Magnetization steps of spins 1 on a ring of 16 with third-neighbour bonds

All 16 sites have spin s = 1. H = Σ J Sᵢ·Sⱼ over 32 bonds:
J = 1 on the path 1–2–…–16, 1–4, 1–14, 1–16, 2–5, 2–15, 3–6, 3–16, 4–7, 5–8, 6–9, 7–10, 8–11, 9–12, 10–13, 11–14, 12–15, 13–16
Bound the lowest energy E(S) of each total spin. With M the total Sᶻ, which M are provably the ground state's in H − hM?

Bounds on E(S) are rounded outwards (lower ones down, upper ones up). Gaps, steps and percentages come from the printed numbers.

The polarized state has E(16) = 32×1 = 32. A magnon Σ uᵢS⁻ᵢ lowers this by ε if εuᵢ = Σⱼ J sⱼ(uᵢ − uⱼ). Here Σⱼ J sⱼ is 4 on every site, which leads to ε(ε − 4)⁶(ε − 8)(ε⁴ − 16ε³ + 88ε² − 192ε + 136)² = 0. The largest ε is 8. With each spin split into 2s spins 1/2, magnons are bosons whose hard cores and SᶻSᶻ repulsion (J > 0) only raise the energy, so E(16 − k) ≥ 32 − 8k, and ε is the saturation field. A mode with this ε has u = 1 on {1,3,5,7,9,11,13,15} and −1 on {2,4,6,8,10,12,14,16}.

For S = 5, split H − 4M into solvable pieces and their symmetry images, whose minima add up to a lower bound. S(A) sums the spins on the sites A, and a ⊗ b → c gives the sizes of two spins and of their sum. M′ is a piece's own M:
  0.5 S(1,3)·S(4,16) − M′ is least at 2 ⊗ 2 → 1: 0.5×(−5) − 1×1 = −3.5 [16 images]
Bonds in several pieces get their full J: 2×0.5 = 1 on 1–2, 1–4 (and bonds equivalent by symmetry). The pieces' fields total 4×1 = 4 on every site. The sum is −16×3.5 = −56, so at M = S, E(S) ≥ −56 + 4S.

A moment bound minimizes ⟨H⟩ requiring only ⟨O†O⟩ ≥ 0 for spin polynomials O of a given degree (at degree 3, scalars and vectors on connected sites), and that S² acts as S(S+1) in the moments used. From degree 2 it also uses two facts about a sector's lowest state: ⟨[H, Sᵢ·Sⱼ×Sₖ]⟩ = 0, and ⟨[O, [H, O]]⟩ ≥ 0 for O = Σ c Sᵢ·Sⱼ. At S = 5 the sizes are 8 (<0.1 s), 284 (0.7 s) and 2114 (13 s) moments. Certified bounds on E(S), with the pieces retuned for each S:
S | multiplets | magnons ≥ | pieces ≥ | degree 1 ≥ | degree 2 ≥ | degree 3 ≥ | trial ≤
15 | 15 | 24.000 | 24.000 | −4.001 | 23.771 | 23.999 | 24.000
14 | 120 | 16.000 | 16.000 | −11.501 | 16.049 | 16.360 | 16.404
13 | 664 | 8.000 | 8.000 | −18.501 | 8.826 | 9.190 | 9.262
12 | 2820 | 0.000 | 0.000 | −25.001 | 2.106 | 2.499 | 2.589
11 | 9708 | −8.000 | −6.000 | −31.001 | −4.110 | −3.709 | −3.605
10 | 28,000 | −16.000 | −12.000 | −36.501 | −9.820 | −9.425 | −9.312
9 | 69,120 | −24.000 | −18.000 | −41.501 | −15.021 | −14.646 | −14.527
8 | 148,122 | −32.000 | −24.000 | −46.001 | −19.711 | −19.365 | −19.243
7 | 278,070 | −40.000 | −28.000 | −50.001 | −23.888 | −23.579 | −23.456
6 | 459,576 | −48.000 | −32.000 | −53.501 | −27.549 | −27.281 | −27.161
5 | 669,240 | −56.000 | −36.000 | −56.501 | −30.691 | −30.467 | −30.351
4 | 854,880 | −64.000 | −40.000 | −59.001 | −33.314 | −33.130 | −33.023
3 | 945,504 | −72.000 | −40.000 | −61.001 | −35.415 | −35.263 | −35.171
2 | 877,320 | −80.000 | −40.000 | −62.501 | −36.990 | −36.862 | −36.788
1 | 625,992 | −88.000 | −40.000 | −63.501 | −38.039 | −37.923 | −37.870
0 | 227,475 | −96.000 | −40.000 | −64.001 | −38.561 | −38.438 | −38.412

Relative to the spectrum's width, about 32 + 38.412 = 70.412, the worst gaps to the trial energies are 82% for magnons (at S = 0), 9.9% for pieces (at S = 4), 40% for degree 1 (at S = 15), 0.72% for degree 2 (at S = 10) and 0.17% for degree 3 (at S = 7).

M = S is lowest wherever its trial energy − hS is below the lower bound − hS′ of every other spin S′. That proves these steps below saturation:
  M = 0 between h = 0 and −37.923 + 38.412 = 0.489
  M = 1 between h = −37.87 + 38.438 = 0.568 and −36.862 + 37.87 = 1.008
  M = 2 between h = −36.788 + 37.923 = 1.135 and −35.263 + 36.788 = 1.525
  M = 3 between h = −35.171 + 36.862 = 1.691 and −33.13 + 35.171 = 2.041
  M = 4 between h = −33.023 + 35.263 = 2.24 and −30.467 + 33.023 = 2.556
  M = 5 between h = −30.351 + 33.13 = 2.779 and −27.281 + 30.351 = 3.07
  M = 6 between h = −27.161 + 30.467 = 3.306 and −23.579 + 27.161 = 3.582
  M = 7 between h = −23.456 + 27.281 = 3.825 and −19.365 + 23.456 = 4.091
  M = 8 between h = −19.243 + 23.579 = 4.336 and −14.646 + 19.243 = 4.597
  M = 9 between h = −14.527 + 19.365 = 4.838 and −9.425 + 14.527 = 5.102
  M = 10 between h = −9.312 + 14.646 = 5.334 and −3.709 + 9.312 = 5.603
  M = 11 between h = −3.605 + 9.425 = 5.82 and 2.499 + 3.605 = 6.104
  M = 12 between h = 2.589 + 3.709 = 6.298 and 9.19 − 2.589 = 6.601
  M = 13 between h = 9.262 − 2.499 = 6.763 and 16.36 − 9.262 = 7.098
  M = 14 between h = 16.404 − 9.19 = 7.214 and 24 − 16.404 = 7.596
  M = 15 between h = 24 − 16.36 = 7.64 and 32 − 24 = 8
The widest of these, at M = 0, spans 6.1% of the saturation field. The graph is bipartite, so Lieb–Mattis gives S = 0 at h = 0 without any numerics.